A one-dimensional mixture of five Bose gases with contact repulsion

Spinless particles fill an infinite line, with ħ = 1, total density 1 and pair potentials λc δ(x − x′). We bound the ground-state energy per particle, E, at λ = 0.05, 0.1, 0.5 and 5.

Species | Density | Mass | c with A | c with B | c with C | c with D | c with E
A (boson) | 0.1 | 1 | 5 | 5 | 2 | 3 | 0
B (boson) | 0.1 | 5 | 5 | 8 | 1 | 1 | 0
C (boson) | 0.1 | 4 | 2 | 1 | 5 | 1 | 3
D (boson) | 0.4 | 0.5 | 3 | 1 | 1 | 3 | 1
E (boson) | 0.3 | 5 | 0 | 0 | 3 | 1 | 8

Bounds on E and e(γ) are rounded outwards (lower ones down, upper ones up). Gaps come from the printed numbers.

A Lieb–Liniger gas of density n, inverse mass μ and coupling g has the energy density μn³e(γ)/2, with γ = g/(μn). Here e rises from γ at weak coupling to π²/3, and is enclosed from its integral equation, at the unrounded γ. The lowest state of any symmetry is bosonic, so this is a lower bound for any set of species that share μ and g. Split H into such pieces, where the μ's of those that hold a species add to at most its 1/mass, and the g's of those that hold a pair to at most its λc. The pieces' energies add to a lower bound.

λ | Piece | n | μ | g | γ | e(γ) ≥ | Energy
0.05 | ABC | 0.3 | 0.042 | 0.05 | 3.97 | 1.577 | 0.00089
0.05 | ABD | 0.6 | 0.14 | 0.05 | 0.595 | 0.4230 | 0.00640
0.05 | CDE | 0.8 | 0.081 | 0.05 | 0.772 | 0.5219 | 0.01082
0.05 | AB | 0.2 | 0.0169 | 0.05 | 14.8 | 2.563 | 0.00017
0.05 | AC | 0.2 | 0.073 | 0.05 | 3.42 | 1.457 | 0.00043
0.05 | AD | 0.5 | 0.727 | 0.05 | 0.138 | 0.1171 | 0.00532
0.05 | CE | 0.4 | 0.054 | 0.1 | 4.63 | 1.705 | 0.00295
0.05 | B | 0.1 | 0.0011 | 0.25 | 2270 | 3.284 | 2×10⁻⁶
0.05 | E | 0.3 | 0.065 | 0.25 | 12.8 | 2.477 | 0.00217
So E ≥ 0.0291. Unused coupling: AB 0.1, AD 0.05.
0.1 | ABC | 0.3 | 0.034 | 0.1 | 9.80 | 2.2967 | 0.00105
0.1 | ABD | 0.6 | 0.166 | 0.1 | 1.00 | 0.64110 | 0.01149
0.1 | CDE | 0.8 | 0.11 | 0.1 | 1.14 | 0.70414 | 0.01983
0.1 | AC | 0.2 | 0.041 | 0.1 | 12.2 | 2.4451 | 0.00040
0.1 | AD | 0.5 | 0.751 | 0.1 | 0.266 | 0.21255 | 0.00998
0.1 | CE | 0.4 | 0.0626 | 0.2 | 7.99 | 2.1450 | 0.00430
0.1 | A | 0.1 | 0.008 | 0.1 | 125 | 3.1870 | 0.00001
0.1 | E | 0.3 | 0.0274 | 0.5 | 60.8 | 3.0840 | 0.00114
So E ≥ 0.0482. Unused coupling: AB 0.3, AD 0.1, BB 0.6.
0.5 | ABCD | 0.7 | 0.033 | 0.043 | 1.86 | 1.001 | 0.0057
0.5 | ABD | 0.6 | 0.167 | 0.27 | 2.69 | 1.268 | 0.0229
0.5 | CDE | 0.8 | 0.2 | 0.457 | 2.86 | 1.313 | 0.0672
0.5 | AD | 0.5 | 0.8 | 0.6 | 1.50 | 0.8622 | 0.0431
0.5 | C | 0.1 | 0.017 | 2 | 1180 | 3.278 | 0.00003
0.5 | D | 0.4 | 0.8 | 0.13 | 0.406 | 0.3069 | 0.0079
So E ≥ 0.146. Unused coupling: AA 1.587, AB 2.187, AC 0.957, AD 0.587, BB 3.687, BC 0.457, BD 0.187, CE 1.043, DE 0.043, EE 3.543.
5 | ABCD | 0.7 | 0.05 | 0.73 | 20.9 | 2.744 | 0.0235
5 | ABD | 0.6 | 0.15 | 1.5 | 16.7 | 2.630 | 0.0426
5 | CDE | 0.8 | 0.2 | 3.8 | 23.8 | 2.802 | 0.1435
5 | AD | 0.5 | 0.8 | 5.5 | 13.8 | 2.520 | 0.1260
5 | D | 0.4 | 0.8 | 3.47 | 10.8 | 2.367 | 0.0606
So E ≥ 0.396. Unused coupling: AA 17.27, AB 22.77, AC 9.27, AD 7.27, BB 37.77, BC 4.27, BD 2.77, CC 20.47, CD 0.47, CE 11.2, DE 1.2, EE 36.2.

From above, a group of species shares one Lieb–Liniger wavefunction, with μ averaged over its particles and g over its pairs. Groups that overlap are independent, and add the mean field λc n n′ for each two of their species. Separate domains divide the line; n is then the density inside one, and its energy is weighted by its share.

λ | Group | Domain (share) | n | μ | g | γ | e(γ) ≤ | Energy
0.05 | AB | 1 (1) | 0.2 | 0.6 | 0.2875 | 2.40 | 1.181 | 0.00283
0.05 | CE | 1 (1) | 0.4 | 0.2125 | 19/64 | 3.49 | 1.474 | 0.01002
0.05 | D | 1 (1) | 0.4 | 2 | 0.15 | 0.188 | 0.1554 | 0.00995
Mean field adds 0.01750, so E ≤ 0.0403.
0.1 | AB | 1 (1) | 0.2 | 0.6 | 0.575 | 4.79 | 1.734 | 0.00416
0.1 | CE | 1 (1) | 0.4 | 0.2125 | 19/32 | 6.99 | 2.041 | 0.01388
0.1 | D | 1 (1) | 0.4 | 2 | 0.3 | 0.375 | 0.2866 | 0.01834
Mean field adds 0.03500, so E ≤ 0.0714.
0.5 | AB | 1 (0.41) | 20/41 | 0.6 | 2.875 | 9.82 | 2.299 | 0.0328
0.5 | E | 1 (0.41) | 30/41 | 0.2 | 4 | 27.3 | 2.859 | 0.0459
0.5 | C | 2 (0.59) | 10/59 | 0.25 | 2.5 | 59.0 | 3.078 | 0.0011
0.5 | D | 2 (0.59) | 40/59 | 2 | 1.5 | 1.11 | 0.6902 | 0.1269
Mean field adds 0.0339, so E ≤ 0.241.
5 | AB | 1 (0.3) | 2/3 | 0.6 | 28.75 | 71.9 | 3.115 | 0.0831
5 | E | 1 (0.3) | 1 | 0.2 | 40 | 200 | 3.226 | 0.0968
5 | C | 2 (0.09) | 10/9 | 0.25 | 25 | 90.0 | 3.149 | 0.0486
5 | D | 3 (0.61) | 40/61 | 2 | 15 | 11.4 | 2.404 | 0.4135
So E ≤ 0.642.

Method | λ = 0.05 | λ = 0.1 | λ = 0.5 | λ = 5
E ≥, pieces of one species (0.05 s per λ) | 0.0165 | 0.0266 | 0.074 | 0.183
E ≥, pieces of up to two species (0.1 s) | 0.0256 | 0.0416 | 0.125 | 0.352
E ≥, pieces of up to three species (0.2 s) | 0.0291 | 0.0482 | 0.146 | 0.393
E ≥, pieces of up to four species (0.2 s) | 0.0291 | 0.0482 | 0.146 | 0.396
E ≥, pieces of up to five species (0.2 s) | 0.0291 | 0.0482 | 0.146 | 0.396
E ≤, all independent | 0.0411 | 0.0757 | 0.320 | 2.634
E ≤, one group | 0.0509 | 0.0956 | 0.363 | 1.217
E ≤, all apart | 0.0845 | 0.1431 | 0.400 | 0.966
E ≤, best grouping | 0.0403 | 0.0714 | 0.241 | 0.642
best gap/upper bound | 28% | 32% | 39% | 38%